Ten strictly correlated electrons in a Gaussian dot with a dome-shaped core

In the continuous plane, ten electrons have a density ρ that is the sum of a part ∝ (1 − r²/4)² for r < 2, holding 2, and a part ∝ exp(−r²/4), holding 8. Pairs at distance d repel with w = 1/d. V is the least mean repulsion of any plan, a joint distribution of the 10 positions with density ρ.

Bounds on V and on integrals are rounded outwards (lower ones down, upper ones up), and percentages come from the printed numbers unless stated otherwise. The tangent's constant term is rounded down.

For a closed-form bound, project each position stereographically to a unit vector X in three dimensions, with r = 1.2 on the equator. Then 1/d = cc′/|X − X′| for c² = 2.4/(1.44 + r²). By its tangent in |X − X′|² near 1.5², 1/|X − X′| is at least 0.7037 + 0.2963 X·X′. The pair sums are squares of Σc and ΣcX less self-terms, and a mean square is at least the squared mean. With ∫ρc ≥ 8.289, ∫ρc² ≤ 7.483 and |∫ρcX| ≥ 0.36, this gives V ≥ ½[0.7037(8.289² − 7.483) + 0.2963(0.36² − 7.483)] ≥ 20.4.

Upper bounds. The mean number N(r) within r is 1, 2, … at r = 0.549, 0.801, 1.02, 1.22, 1.44, 1.68, 1.98, 2.35, 2.88. Cut ρ into 2000 thin annuli of equal weight, deal them into 200 equally likely configurations, optimize each one's angles and rotate it at random. Placing electrons at N(r) = t, 1 + t, 2 + t, … for 0 < t < 1 gives V ≤ 22.3912, the zigzag t, 2 − t, 2 + t, 4 − t, 4 + t, … gives 22.3089, and annealing the deal gives 22.2805 (6 s).

Lower bounds. Suppose w ≥ g = u(r) + u(r′) + Σ_{l≤L} K_l(r, r′) cos lθ at all radii and mutual angles θ, where each kernel K_l is positive semidefinite. Summed over all pairs and self-pairs, its term is a sum of squared multipole moments, which average at least those of ρ (zero for l > 0). So V ≥ 9∫ρu + ½∬ρρK₀ − ½Σ∫ρK_l(r, r). A semidefinite program finds g in 18 radial splines, and interval arithmetic checks it everywhere, lowering it slightly where needed. Gaps to the best plan are relative to its repulsion:
L | unknowns | V ≥ | gap | time | g at r = r′ = 1.4
0 | 171 | 16.5644 | 26% | 6 s | 0.357
1 | 342 | 20.6224 | 7.4% | 7 s | 0.501 + 0.203 cos θ
2 | 513 | 21.8321 | 2.0% | 7 s | 0.581 + 0.311 cos θ + 0.087 cos 2θ
3 | 684 | 22.1939 | 0.39% | 8 s | 0.629 + 0.381 cos θ + 0.136 cos 2θ + 0.039 cos 3θ
4 | 855 | 22.2634 | 0.077% | 12 s | 0.654 + 0.420 cos θ + 0.168 cos 2θ + 0.059 cos 3θ + 0.014 cos 4θ
6 | 1197 | 22.2647 | 0.071% | 16 s | 0.657 + 0.424 cos θ + 0.171 cos 2θ + 0.062 cos 3θ + 0.016 cos 4θ + 0.001 cos 5θ
Terms of g under 0.0005 in size are left out.

So 22.2647 ≤ V ≤ 22.2805. What follows is uncertified. In the best plan, multipole fluctuations account for 20% of the unrounded gap (l = 1), 12% (l = 2), 6% (l = 3) and 3% (l = 4). The rest is any other l, w − g on the plan's pairs, and discretization.

The bound's derivative approximates the Kantorovich potential v = δV/δρ; a trap −v would balance the repulsion. The last three columns are averages over the best plan, for an electron at r and for the count within r:
r | N(r) | ρ | v − v(3.8) | r² × outward force | distance to nearest neighbour | count's variance
0.24 | 0.20 | 1.1 | 4.68 | 0.03 | 1.1 | 0.16
0.42 | 0.60 | 1.0 | 4.53 | 0.18 | 1.0 | 0.24
0.7 | 1.57 | 0.93 | 4.16 | 0.78 | 1.0 | 0.25
0.92 | 2.55 | 0.81 | 3.78 | 1.54 | 1.1 | 0.35
1.1 | 3.41 | 0.70 | 3.43 | 2.35 | 1.1 | 0.24
1.3 | 4.37 | 0.58 | 3.04 | 3.39 | 1.1 | 0.50
1.6 | 5.69 | 0.40 | 2.47 | 4.75 | 1.2 | 0.29
1.8 | 6.43 | 0.30 | 2.11 | 5.50 | 1.3 | 0.36
2.1 | 7.34 | 0.21 | 1.64 | 6.40 | 1.5 | 0.59
2.5 | 8.32 | 0.13 | 1.11 | 7.46 | 1.7 | 0.22
3.2 | 9.38 | 0.049 | 0.419 | 8.36 | 2.2 | 0.24
3.8 | 9.78 | 0.017 | 0 | 8.72 | 2.7 | 0.17

How closely the rounded series for g follow w at r = r′ = 1.4 (rounded and not yet lowered, they can slightly exceed it):
θ | w | L = 1 | L = 2 | L = 4 | L = 6
15° | 2.736 | 0.697 | 0.957 | 1.254 | 1.267
30° | 1.380 | 0.677 | 0.894 | 1.095 | 1.101
45° | 0.933 | 0.645 | 0.801 | 0.895 | 0.896
60° | 0.714 | 0.603 | 0.693 | 0.714 | 0.714
75° | 0.587 | 0.554 | 0.586 | 0.582 | 0.584
90° | 0.505 | 0.501 | 0.494 | 0.500 | 0.502
105° | 0.450 | 0.448 | 0.425 | 0.449 | 0.450
120° | 0.412 | 0.400 | 0.382 | 0.412 | 0.413
150° | 0.370 | 0.325 | 0.355 | 0.367 | 0.368
180° | 0.357 | 0.298 | 0.357 | 0.357 | 0.357

Each program's dual is a relaxed pair distribution. In any plan 10 + 2⟨Σ_{i<j} cos lθ⟩ is a mean square, but these distributions need to keep it nonnegative only for l ≤ L:
l | L = 1 | L = 2 | L = 4 | L = 6 | plan
1 | 0.3 | 0.2 | 0.3 | 0.3 | 0.3
2 | −73 | 1.8 | 0.4 | 0.4 | 0.3
3 | 34 | −62 | 4 | 3 | 2.0
4 | 81 | 44 | 5 | 5 | 4
5 | −26 | 11 | −5 | 1.4 | 2.5
6 | −42 | 56 | 50 | 43 | 35

Some of the plan's configurations, as radii and angles from the outermost, with their repulsion before rounding:
2.9 at 0°, 2.7 at 132°, 2.3 at 280°, 2.2 at 209°, 1.3 at 34°, 1.3 at 94°, 1.1 at 324°, 0.99 at 165°, 0.88 at 246°, 0.17 at 55°: repulsion 22.3
3.3 at 0°, 2.6 at 146°, 2.2 at 283°, 1.9 at 216°, 1.4 at 41°, 1.3 at 101°, 1.1 at 333°, 0.91 at 169°, 0.76 at 256°, 0.30 at 53°: repulsion 22.3
3.5 at 0°, 2.5 at 155°, 2.1 at 286°, 1.8 at 222°, 1.6 at 46°, 1.4 at 106°, 1.2 at 340°, 0.84 at 172°, 0.69 at 265°, 0.38 at 54°: repulsion 22.3
3.0 at 0°, 3.0 at 171°, 1.8 at 297°, 1.8 at 234°, 1.6 at 55°, 1.6 at 116°, 0.99 at 353°, 0.98 at 177°, 0.58 at 266°, 0.46 at 85°: repulsion 22.4
4.2 at 0°, 2.4 at 173°, 2.0 at 294°, 1.8 at 56°, 1.5 at 233°, 1.5 at 117°, 1.2 at 354°, 0.75 at 177°, 0.61 at 284°, 0.52 at 64°: repulsion 22.1